Choosing N-representability conditions beyond P, Q and G: 8 electrons in 7 orbitals of the molecule H₃NS (SMILES NS) with its N–S bond stretched to 2.35 Å

The molecule H₃NS (SMILES NS), with its N–S bond stretched from 1.72 to 2.35 Å. Bond lengths in Å: N–H4 1.01; S–H5 1.34. We keep 8 electrons in 7 atom-centred combinations of RHF/cc-pVDZ orbitals, and freeze the other 18. They are 1 = sp(N→H4), 2 = s(H4), 3 = sp(S→H5), 4 = s(H5), 5 = p(N→S), 6 = p(S→N), 7 = pz(S).

H = Σ h_pq E_pq + ½ Σ (pq|rs)(E_pq E_rs − δ_qr E_ps), where E_pq = a_p†a_q + b_p†b_q, and a and b annihilate up and down electrons. Our bounds are for this finite model, defined by these rounded integrals, with h_pq = h_qp, (pq|rs) = (qp|rs) = (rs|pq) and all others zero. Repulsion integrals under 3 were replaced by their mean field. All energies are in millihartree.
h11 = −2983, h22 = −2209, h33 = −2912, h44 = −2459, h55 = −2824, h66 = −2797, h77 = −2651, h12 = −459, h13 = 4, h14 = −1, h15 = −135, h16 = −8, h17 = −7, h23 = 2, h24 = −7, h25 = −21, h26 = −24, h27 = −2, h34 = −385, h35 = −11, h36 = −105, h37 = −2, h45 = −1, h46 = −20, h56 = −95, h57 = −2, h67 = −9
(11|11) = 950, (11|22) = 531, (11|33) = 209, (11|44) = 177, (11|55) = 698, (11|66) = 254, (11|77) = 207, (22|22) = 785, (22|33) = 173, (22|44) = 148, (22|55) = 397, (22|66) = 200, (22|77) = 175, (33|33) = 605, (33|44) = 435, (33|55) = 237, (33|66) = 464, (33|77) = 461, (44|44) = 787, (44|55) = 195, (44|66) = 316, (44|77) = 321, (55|55) = 728, (55|66) = 295, (55|77) = 232, (66|66) = 500, (66|77) = 424, (77|77) = 469
(12|12) = 18, (15|15) = 70, (25|25) = 7, (34|34) = 17, (36|36) = 44, (37|37) = 45, (46|46) = 4, (47|47) = 4, (56|56) = 8, (67|67) = 29
(11|12) = 7, (11|15) = 3, (11|17) = −8, (11|25) = 3, (11|36) = 13, (11|46) = 5, (11|56) = −20, (11|67) = 3, (22|12) = 35, (22|15) = −4, (22|16) = 3, (22|17) = −3, (22|24) = −3, (22|25) = −17, (22|26) = −6, (22|36) = 6, (22|37) = 3, (22|46) = 4, (22|57) = 3, (22|67) = 6, (33|15) = 11, (33|16) = −3, (33|25) = 8, (33|34) = 29, (33|35) = −3, (33|36) = 12, (33|45) = −3, (33|56) = −5, (44|15) = 5, (44|16) = −3, (44|25) = 5, (44|34) = 36, (44|36) = 8, (44|45) = −5, (44|46) = −9, (55|12) = −12, (55|15) = 19, (55|25) = 14, (55|36) = 18, (55|46) = 5, (55|56) = −10, (66|15) = 17, (66|25) = 10, (66|36) = 18, (66|56) = 5, (77|15) = 11, (77|25) = 8, (77|34) = 3, (77|36) = 4, (77|56) = −3
(12|25) = −3, (15|16) = −5, (15|56) = 5, (15|67) = 3, (36|56) = 4, (37|67) = 6

How cheaply can we bound the energy E of the lowest singlet to within 0.15? The variational 2-RDM (two-electron reduced density matrix) lower bound, or bootstrap, is a semidefinite program. Its unknowns are the one- and two-body moments (expectation values), and it minimizes ⟨H⟩ under conditions that the true state meets. The moments that it finds, the minimizer, need not be those of any state. They can be taken real, and averaged over spin rotations. We start with the sum rules ⟨N⟩ = 8, ⟨E_pq N⟩ = 8⟨E_pq⟩ and ⟨S²⟩ = 0, and with ⟨O†O⟩ ≥ 0 for every O that removes two electrons (the P condition), adds two (Q) or moves one (G). At each step we try further conditions, going on to larger ones, up to a limit, if none gains much. We shortlist them by their results, and from that list keep the cheapest that meets the target, or else the cheapest that gains at least three quarters as much as the best.

For orbital 1, say, α1 = a1†a1, β1 = b1†b1, α1′ = 1 − α1, n1 = E11, m1 = 2 − n1, q1 = n1 − 1, S1 is its spin, and z1 and s1 project on zero and single occupation. A configuration lists the number of electrons in each orbital. The upper bound comes from a trial state, here the lowest singlet eigenvector, at −14257.776. Its main configurations, with their weights rounded down, are 1111112 24.5%, 2011112 14.5%, 1120112 10.5%, 1102112 6.7%, 2020112 6.1%, 0211112 4.8%. Numbers are computed in floating point unless they are called proved. Proved bounds are rounded outwards. Unproved energies and gains can be off by 1 in their last digit, as we round them so that they add up. Working uses the printed numbers, an expectation value given without working uses the unrounded moments, and a 0 may be a small number rounded.

Step 1. P, Q and G give −14261.794, which leaves a gap of 4.018. We show a few of the moments, rounded, in units of 10⁻⁴. We mostly pick ones that differ a lot from the trial state's, or that a test below depends on.
moment | meaning | trial state | minimizer
z7 | pz(S) empty | 7 | 27
S1·S2 | spin correlation of sp(N→H4) and s(H4) | −4132 | −4170
S1·S5 | spin correlation of sp(N→H4) and p(N→S) | 171 | 270
S2·S5 | spin correlation of s(H4) and p(N→S) | −187 | −277
S3·S6 | spin correlation of sp(S→H5) and p(S→N) | 155 | 287
S4·S5 | spin correlation of s(H5) and p(N→S) | 140 | 266
E37² | a pair from pz(S) to sp(S→H5) | −152 | −301
Against the trial state, the minimizer changes the terms of H that move no electrons by −6.39. Among the others, it saves most on moving a pair from pz(S) to sp(S→H5) (−0.67), then a pair from pz(S) to p(S→N) (−0.33), then a pair from sp(N→H4) to p(N→S) (−0.32).

Erdahl's T1 condition is ⟨O†O + OO†⟩ ≥ 0 for any sum O of products of three annihilators. The three-body terms cancel. T2 is like T1, but for products of a creator followed by two annihilators. The negative eigenvalues of the whole T1 matrix, over spin orbitals, add up to −815 in those units, with most weight on products of the orbitals 126 (8%), 125 (8%), 346 (5%) and 345 (5%). Those of T2 add up to −5142, led by 6†56 (3%), 5†12 (3%), 5†56 (2%) and 6†12 (2%).

To find the numbered tests, we scan thousands of simple inequalities at the minimizer, and pick a few that it breaks, favouring short ones with a large estimated gain. For contrast, we sometimes add one that it meets.

(1) X = β1 + β2 + β5 + α7′ − β7′ − 1 takes integer values, so X(X − 1) ≥ 0.
⟨½X(X − 1)⟩ = ⟨1 − β1 − β2 − β5 − α7′ + 2 β7′ + β1β2 + β1β5 + β1α7′ − β1β7′ + β2β5 + β2α7′ − β2β7′ + β5α7′ − β5β7′ − α7′β7′⟩ = −3, which is impossible. The trial state gives 1.2. Mixing in 3/4.2 ≈ 71% of the trial state would repair it, so alone it can close at most that much of the gap.

(2) This tests the amplitude for moving two electrons from s(H4) and p(N→S) to sp(N→H4) and p(S→N) with the T1 operators u = a1a2b5, v = a1b2a5 and w = a1b1a6, writing (u,v) for ⟨u†v + vu†⟩.
(u,u) = ⟨α1α2β5 + α1′α2′β5′⟩ = ⟨1 − α1 − α2 − β5 + α1α2 + α1β5 + α2β5⟩ = 10000 − 6130 − 3888 − 5003 + 21 + 2891 + 2113 = 4
(v,v) = ⟨α1β2α5 + α1′β2′α5′⟩ = ⟨1 − α1 − β2 − α5 + α1β2 + α1α5 + β2α5⟩ = 10000 − 6130 − 3888 − 5003 + 2801 + 3070 + 2113 = 2963
(w,w) = ⟨α1β1α6 + α1′β1′α6′⟩ = ⟨1 − α1 − β1 − α6 + α1β1 + α1α6 + β1α6⟩ = 10000 − 6130 − 6130 − 5003 + 3344 + 3052 + 3234 = 2367
(u,v) = ⟨−a2†b5†b2a5⟩ = −185
(u,w) = ⟨−a6†b1†b5a2⟩ = −95
(v,w) = ⟨a6†b1†b2a5⟩ = 2256
For O = 20u + 2v − w, (O,O) = 400(4) + 4(2963) + 2367 + 80(−185) − 40(−95) − 4(2256) = −4205, which is impossible. The trial state gives 2282.

T2′ extends T2 by letting each of its two squares add its own single annihilators, on any of the same orbitals, to O. Braces limit O to some orbitals. Three sets in braces give the orbitals for each of O's three factors. Doublet or quartet limits O to that spin. We can ask that a few orbitals have a positive reduced density matrix, with only the electron numbers and spins that the other orbitals can complete. Its higher moments are new unknowns, shared with any other condition on those orbitals. The stability condition is ⟨[O†, [H, O]]⟩ ≥ 0 for every combination O of the E_pq, which keeps N and S and so can't lower the energy.
A condition's cost is its number of Lagrange multipliers: one for an equation or inequality, and r(r + 1)/2 for each spin block with r rows, which makes 3724 for P, Q and G. Its least eigenvalue is that of its matrix at the current minimizer, in the moments' units, with a row for each distinct product of operators. Its gain is the rise in the bound when we add it and solve again. A density matrix has a row for each allowed state. Higher moments are chosen to make the least eigenvalue as large as possible, even where kept conditions share them.
To search for good orbitals for a type of condition, we estimate the gains of many choices, solve with up to three of the most promising, and list the best. Other candidates may just take the orbitals of a numbered test. In all we solve with 20 conditions, and list 10.
condition | cost | least eigenvalue | gain
(1) alone | 1 | – | 0.035
T1 on {1}{1,2}{5,6} | 24 | −24 | 0.388
density matrix of {3,4,6} | 105 | −2.5 | 1.075
T2′ on {1,5,6}†{2}{1,2,5} | 297 | −19 | 0.488
quartet T2 on {1,2,5,6} | 300 | −24 | 1.007
T2 on {3,4,6} | 423 | −26 | 0.684
quartet T2 on {1,3,4,6}†{1,3,4,6}{3,4,5,6} | 820 | −35 | 1.383
density matrix of {1,2,5,6} | 902 | −0.99 | 1.416
density matrix of {1,2,5,7} | 902 | −0.82 | 1.225
stability condition | 1225 | – | 0.000
Nothing comes from the stability condition, since P, Q and G are the same in any orbitals, so that no rotation of the minimizer can lower its energy. We keep the density matrix of {3,4,6}, and the gap falls to 2.943.

Step 2.
moment | meaning | trial state | minimizer
S1·S2 | spin correlation of sp(N→H4) and s(H4) | −4132 | −4170
S1·S5 | spin correlation of sp(N→H4) and p(N→S) | 171 | 270
S2·S6 | spin correlation of s(H4) and p(S→N) | 152 | 244
E51² | a pair from sp(N→H4) to p(N→S) | −64 | −106
E67² | a pair from pz(S) to p(S→N) | −120 | −230

The negative eigenvalues of T2 add up to −4468, led by 5†12 (3%), 6†12 (3%), 1†12 (2%) and 2†12 (2%).

(3) This tests the amplitude for moving an electron from sp(N→H4) to p(N→S) with the T1 operators u = a1a2b5, v = a1b2a5 and w = a2a5b5.
(u,u) = ⟨α1α2β5 + α1′α2′β5′⟩ = ⟨1 − α1 − α2 − β5 + α1α2 + α1β5 + α2β5⟩ = 4
(v,v) = ⟨α1β2α5 + α1′β2′α5′⟩ = ⟨1 − α1 − β2 − α5 + α1β2 + α1α5 + β2α5⟩ = 2964
(w,w) = ⟨α2α5β5 + α2′α5′β5′⟩ = ⟨1 − α2 − α5 − β5 + α2α5 + α2β5 + α5β5⟩ = 1377
(u,v) = ⟨−a2†b5†b2a5⟩ = −184
(u,w) = ⟨a5†a1 − a5†a1α2 − a5†a1β5⟩ = −62
(v,w) = ⟨−a2†b5†b2a1⟩ = 136
For O = 19u + v + w, (O,O) = 361(4) + 2964 + 1377 + 38(−184) + 38(−62) + 2(136) = −3291, which is impossible. The trial state gives 1454.

We solve with 12 conditions, and list 6.
condition | cost | least eigenvalue | gain
density matrix of {1,2,5} | 105 | −2.3 | 0.684
quartet T2 on {1,2,3,5} | 300 | −12 | 0.509
density matrices of {1,2,5}, {1,2,6}, {1,2,7} and {1,5,6} | 420 | −2.5 | 0.988
T2 on {1,2,5} | 423 | −24 | 0.443
density matrix of {1,2,5,6} | 902 | −0.98 | 1.347
T2′ on {1,2,6}†{1,2}{1,5,6} | 981 | −35 | 0.864
We keep the density matrix of {1,2,5,6}, and the gap falls to 1.596.

Step 3.
moment | meaning | trial state | minimizer
m7 | holes in pz(S) | 18 | 50
q2q6 | excess electrons in s(H4) times excess electrons in p(S→N) | −270 | −288
S1·S6 | spin correlation of sp(N→H4) and p(S→N) | −189 | −211
S2·S5 | spin correlation of s(H4) and p(N→S) | −187 | −211
E37² | a pair from pz(S) to sp(S→H5) | −152 | −220

The negative eigenvalues of T1 add up to −728, led by 126 (7%), 125 (6%), 124 (5%) and 347 (5%). Those of T2 add up to −3734, led by 4†34 (2%), 3†34 (2%), 2†12 (2%) and 1†12 (2%).

(4) This tests the amplitude for moving two electrons from p(N→S) and pz(S) to sp(N→H4) and p(S→N) with the T1 operators u = a1a2a6, v = a2a4a6 and w = a2a5a7.
(u,u) = ⟨α1α2α6 + α1′α2′α6′⟩ = ⟨1 − α1 − α2 − α6 + α1α2 + α1α6 + α2α6⟩ = 3
(v,v) = ⟨α2α4α6 + α2′α4′α6′⟩ = ⟨1 − α2 − α4 − α6 + α2α4 + α2α6 + α4α6⟩ = 2509
(w,w) = ⟨α2α5α7 + α2′α5′α7′⟩ = ⟨α7′ + α2α5 − α2α7′ − α5α7′⟩ = 1941
(u,v) = ⟨a4†a1 − a4†a1α2 − a4†a1α6⟩ = 95
(u,w) = ⟨−a1†a6†a7a5⟩ = 96
(v,w) = ⟨a4†a6†a7a5⟩ = 2
For O = 20u − v − w, (O,O) = 400(3) + 2509 + 1941 − 40(95) − 40(96) + 2(2) = −1986, which is impossible. The trial state gives 1768.

We solve with 30 conditions, and list 12. From a long list like this one we also drop some at random, but never the best of all.
condition | cost | least eigenvalue | gain
quartet T2 on {3,4,5} | 45 | −3.5 | 0.015
T1 on {2}{6,7}{1,4,5} | 99 | −6.0 | 0.112
density matrices of {1,2,5}, {1,2,6}, {1,2,7} and {1,5,6} | 420 | −0.45 | 0.012
quartet T2 on {3,4,5,6}†{1,4,5,6}{3,4,5,6} | 820 | −16 | 0.282
T1 on {1,2,5,6,7} | 875 | −8.6 | 0.210
density matrix of {3,4,5,6} | 902 | −0.46 | 0.308
density matrices of {3,4,5,6} and {3,4,6,7} | 1804 | −0.46 | 0.392
T2 on {3,4,5,6}†{3,5}{1,3,4,6} | 2236 | −13 | 0.227
T2 on {3,4,5,6} | 2380 | −16 | 0.176
T2′ on {1,3,4,5,6}†{4,6}{3,4,5} | 2470 | −15 | 0.252
T1 on {1,2,3,5,6,7} | 2695 | −16 | 0.715
quartet T2 on {1,3,4,5,6}†{1,2,3,4,5,6}{2,3,4,5,6,7} | 5565 | −26 | 0.781
The last addition has cut the gain of the density matrices of {1,2,5}, {1,2,6}, {1,2,7} and {1,5,6} from 0.988 to 0.012. We keep T1 on {1,2,3,5,6,7}, and the gap falls to 0.881.

Step 4.
moment | meaning | trial state | minimizer
S1·S3 | spin correlation of sp(N→H4) and sp(S→H5) | −7 | 3
S1·S4 | spin correlation of sp(N→H4) and s(H5) | 5 | −6
E37² | a pair from pz(S) to sp(S→H5) | −152 | −187
E54q1 | an electron from s(H5) to p(N→S), times excess electrons in sp(N→H4) | −79 | −50
E14E51 | electrons from s(H5) to sp(N→H4) and from sp(N→H4) to p(N→S) | 241 | 195
Against the trial state, the minimizer changes the terms of H that move no electrons by −0.92. Among the others, it saves most on moving a pair from pz(S) to sp(S→H5) (−0.16), then an electron from s(H4) to s(H5) (−0.15), then an electron from sp(S→H5) to p(N→S) (−0.10).

The negative eigenvalues of T2 add up to −2285, led by 4†34 (3%), 3†34 (3%), 2†12 (2%) and 1†12 (2%).

(5) This tests the amplitude for moving an electron from s(H5) to p(N→S) with the T1 operators u = a1a2a5, v = a1a2a4 and w = a1a2a6.
(u,u) = ⟨α1α2α5 + α1′α2′α5′⟩ = ⟨1 − α1 − α2 − α5 + α1α2 + α1α5 + α2α5⟩ = 2
(v,v) = ⟨α1α2α4 + α1′α2′α4′⟩ = ⟨1 − α1 − α2 − α4 + α1α2 + α1α4 + α2α4⟩ = 15
(w,w) = ⟨α1α2α6 + α1′α2′α6′⟩ = ⟨1 − α1 − α2 − α6 + α1α2 + α1α6 + α2α6⟩ = 4
(u,v) = ⟨−a5†a4 + a5†a4α1 + a5†a4α2⟩ = 11
(u,w) = ⟨−a6†a5 + a6†a5α1 + a6†a5α2⟩ = 1
(v,w) = ⟨−a6†a4 + a6†a4α1 + a6†a4α2⟩ = 8
For O = 2u − v + w, (O,O) = 4(2) + 15 + 4 − 4(11) + 4(1) − 2(8) = −29, which is impossible. The trial state gives 16.6. So alone it can close at most 29/45.6 ≈ 64% of the gap.

We solve with 10 conditions, and list 7.
condition | cost | least eigenvalue | gain
(5) alone | 1 | – | 0.010
(5) with any coefficients | 6 | −5.9 | 0.010
density matrix of {1,3,5,6} | 902 | −0.21 | 0.362
stability condition | 1225 | – | 0.000
quartet T2 on {2,3,4,5,6}†{1,3,4,5,6}{2,3,4,5,6} | 2850 | −16 | 0.308
quartet T2 on {1,2,3,4,5,6} | 4095 | −23 | 0.347
quartet T2 on {1,3,4,5,6}†{1,2,3,4,5,6}{2,3,4,5,6,7} | 5565 | −17 | 0.335
We keep the density matrix of {1,3,5,6}, and the gap falls to 0.519.

Step 5. The unit is now 10⁻⁵.
moment | meaning | trial state | minimizer
m7 | holes in pz(S) | 178 | 291
z7 | pz(S) empty | 69 | 110
q6m7 | excess electrons in p(S→N) times holes in pz(S) | 77 | 238
S3·S7 | spin correlation of sp(S→H5) and pz(S) | 1 | 28
E42 | an electron from s(H4) to s(H5) | 1530 | 2431

The negative eigenvalues of T2 add up to −21670, led by 4†34 (3%), 3†34 (3%), 6†34 (2%) and 2†12 (2%).

(6) The spin of sp(S→H5) can couple to pz(S) only while that holds one electron, and S3·S7 is −¾ in a singlet and ¼ in a triplet. So S3·S7 ≤ ¼ s7.
⟨¼ s7 − S3·S7⟩ = ¼(71) − 28 = −10.25, which is impossible. The trial state gives 9.4. So alone it can close at most 10.25/19.65 ≈ 52% of the gap.

Three-positivity is ⟨O†O⟩ ≥ 0 for every O with terms of degree one and three, with the three-body moments as new unknowns.
We solve with 10 conditions, and list 6.
condition | cost | least eigenvalue | gain
(6) alone | 1 | – | 0.005
density matrix of {3,7} | 15 | −5.2 | 0.005
T2 on {1,3,7} | 423 | −19 | 0.007
three-positivity on {3,4,7} | 1094 | −9.1 | 0.023
quartet T2 on {1,2,3,4,5,6} | 4095 | −205 | 0.187
quartet T2 on {1,2,3,4,5,6,7}†{1,3,4,5,6}{2,3,4,5,6} | 5565 | −206 | 0.215
We keep quartet T2 on {1,2,3,4,5,6}, and the gap falls to 0.332.

Step 6.
moment | meaning | trial state | minimizer
q1q4 | excess electrons in sp(N→H4) times excess electrons in s(H5) | −1760 | −1480
q2q3 | excess electrons in s(H4) times excess electrons in sp(S→H5) | −1753 | −1423
q2q4 | excess electrons in s(H4) times excess electrons in s(H5) | 1701 | 1411
E17 | an electron from pz(S) to sp(N→H4) | 1633 | 1850
E37² | a pair from pz(S) to sp(S→H5) | −1523 | −1733

The negative eigenvalues of T1 add up to −291, led by 344 (21%), 334 (14%), 126 (6%) and 125 (6%). Those of T2 add up to −3870, led by 7†34 (3%), 2†12 (3%), 4†34 (3%) and 7†27 (3%).

(7) The spin of pz(S) can't pair fully with s(H4) and p(N→S) at once. They have spin j ≤ 1, and its product with a spin ½ is at least −(j + 1)/2. So S7·(S2 + S5) ≥ −s7.
⟨s7 + S2·S7 + S5·S7⟩ = 52 + (−24) + (−17) = 11, so it holds. The trial state gives 18.9.

We solve with 9 conditions, and list 6.
condition | cost | least eigenvalue | gain
density matrices of {1,2,7}, {1,5,7}, {2,5,7} and {2,6,7} | 420 | −1.4 | 0.020
density matrix of {1,5,6,7} | 902 | −0.52 | 0.037
stability condition | 1225 | – | 0.000
T2 on {1,5,6,7} | 2380 | −15 | 0.020
all of T1 | 6958 | −34 | 0.140
T2′ on {1,4,5,6,7}†{1,2,5,7}{1,3,5,6} | 14080 | −61 | 0.078
We keep all of T1, and the gap falls to 0.192.

Step 7.
moment | meaning | trial state | minimizer
S1·S4 | spin correlation of sp(N→H4) and s(H5) | 52 | 24
S2·S3 | spin correlation of s(H4) and sp(S→H5) | 50 | 22
S2·S4 | spin correlation of s(H4) and s(H5) | −52 | −24
E17 | an electron from pz(S) to sp(N→H4) | 1633 | 1803
E37² | a pair from pz(S) to sp(S→H5) | −1523 | −1651
Against the trial state, the minimizer changes the terms of H that move no electrons by −0.237. Among the others, it saves most on moving an electron from pz(S) to sp(N→H4) (−0.062), then a pair from pz(S) to sp(S→H5) (−0.057), then an electron from sp(N→H4) to p(N→S) (−0.034).

The negative eigenvalues of T2 add up to −2678, led by 4†34 (5%), 3†34 (5%), 2†12 (4%) and 1†12 (4%).

We solve with 5 conditions, and list 4.
condition | cost | least eigenvalue | gain
density matrices of {1,2,7}, {1,5,7}, {2,5,7} and {2,6,7} | 420 | −0.66 | 0.005
quartet T2 on {1,2,4,5,6,7} | 4095 | −17 | 0.011
T2′ on {1,3,4,5,6,7}†{1,5,6}{1,2,5,7} | 10530 | −59 | 0.027
T2′ on {1,4,5,6,7}†{1,2,5,7}{1,3,5,6} | 14080 | −60 | 0.054
We keep T2′ on {1,4,5,6,7}†{1,2,5,7}{1,3,5,6}, and the gap falls to 0.138.

These seven additions cost 29737, and meet the target. Leaving out each addition in turn would lose 0.020, 0.053, 0.000, 0.117, 0.059, 0.116 and 0.054. So T1 on {1,2,3,5,6,7}, the costliest that the target can spare, could now be dropped, which would save 2695 and leave a gap of 0.138. For comparison, P, Q and G would leave 0.944 with all of T1 at a cost of 6958, or 0.058 with all of T2′ at a cost of 74781.

For the conditions that we kept, the Lagrange multipliers write H as a constant plus terms with nonnegative expectation values (a sum-of-squares certificate, too long to print). Rounding them and the trial state, checking in exact arithmetic and rounding the result outwards proves −14257.915 ≤ E ≤ −14257.776.
Evaluating the certificate in the trial state shows where the remaining gap is, rounded so as to add up: 0.001 in P, 0.011 in Q, 0.029 in G, 0.002 in the density matrix of {3,4,6}, 0.015 in the density matrix of {1,2,5,6}, 0.012 in the density matrix of {1,3,5,6}, 0.013 in quartet T2 on {1,2,3,4,5,6}, 0.022 in all of T1 and 0.033 in T2′ on {1,4,5,6,7}†{1,2,5,7}{1,3,5,6}. The other condition has under 0.001.